A one-dimensional cluster A₂B with contact forces

The real line holds two bosons A of mass 1 and one particle B of mass 1. H = Σpᵢ²/2mᵢ + Σgᵢⱼδ(xᵢ − xⱼ) over three pairs (ħ = 1), where g(AA) = 0 and g(AB) = −1. Is A₂B stable, and where is the bottom E of its spectrum?

Decimal bounds, including those on the margin of stability, are rounded outwards (lower ones down, upper ones up). Percentages come from the printed bounds.

A pair of reduced mass μ has the cusp exp(−κ|x|), with κ = −μg: κ(AA) = 0 × 1/2 = 0 and κ(AB) = 1 × 1/2 = 1/2. So AB is bound at −½ × 1/2 × 1 = −1/4.

Hall–Post: the internal kinetic energy is the sum of the pairs' relative ones with weights (mᵢ + mⱼ)/3, and each weight divides that pair's energy. That gives E ≥ −2 × (1/4)/(2/3) = −3/4 = −0.7500.

Barta: E is at least the least Hψ/ψ of any positive ψ. The product ψ of the three cusps cancels every δ, and decays in each gap at the rate a = Σκ of the pairs spanning it. With vᵢ = −∂ᵢ ln ψ/mᵢ, the two orderings up to reflection have
ordering | a | v | Hψ/ψ = −Σ½mv² | probability
AAB | 1/2, 1 | −1/2, −1/2, 1 | −1/8 − 1/8 − 1/2 = −3/4 | 1/2
ABA | 1/2, 1/2 | −1/2, 0, 1/2 | −1/8 − 1/8 = −1/4 | 1/2
The least value, in AAB, proves E ≥ −3/4 = −0.7500. The probabilities go as 1/Πa, halved for ABA with no separate mirror image, and averaging gives E ≤ −1/2 = −0.5000.

The v need not be a gradient. Squaring ∂ᵢ + mᵢvᵢ proves E ≥ −max Σ½mv² whenever the separation speeds of two neighbours, before and after their exchange, add up to at least −2g: 0 for AA and 2 for AB. The optimum rounds to this, with v reversed and negated in mirror images.
ordering | v | Σ½mv²
AAB | −0.42, −0.42, 0.85 | 0.53765
ABA | −0.73, 0, 0.73 | 0.5329
In AAB, for instance, AA has 2 × 0 = 0 and AB has 1.27 + 0.73 = 2 with ABA. Hence E ≥ −0.53765.

For an upper bound, let the rate in a gap depend freely on the two groups that it separates: a = 0.58 for A–AB and 0.92 for B–A₂.
ordering | probability | v | Σ½mv² | contacts Σga
AAB | 0.5577 | −0.58, −0.34, 0.92 | 0.6492 | −0.92
ABA | 0.4423 | −0.58, 0, 0.58 | 0.3364 | −0.58 − 0.58 = −1.16
The unrounded entries give E ≤ −0.5153, and sums of 3, 8 and 24 such functions, with identical particles told apart and then symmetrized, give −0.5203, −0.5216 and −0.5219 (0.65 s).

Against E ≤ −0.5219, relative gaps are 44% for Hall–Post, 44% for Barta and 2.7% for the unrounded v, whose bound is −0.5359 (7 ms). Uncertified, the optimum's multipliers (and the trial state) give probability 0.634 (0.583) to AAB and 0.366 (0.417) to ABA, while ⟨δ⟩ is 0.27 (0.31) for AA and 0.54 (0.52) for AB.

Thresholds are −1/4 for A + AB and 0 for B + A₂. So A₂B is stable, by at least 0.2719 and at most 0.2859, against A + AB.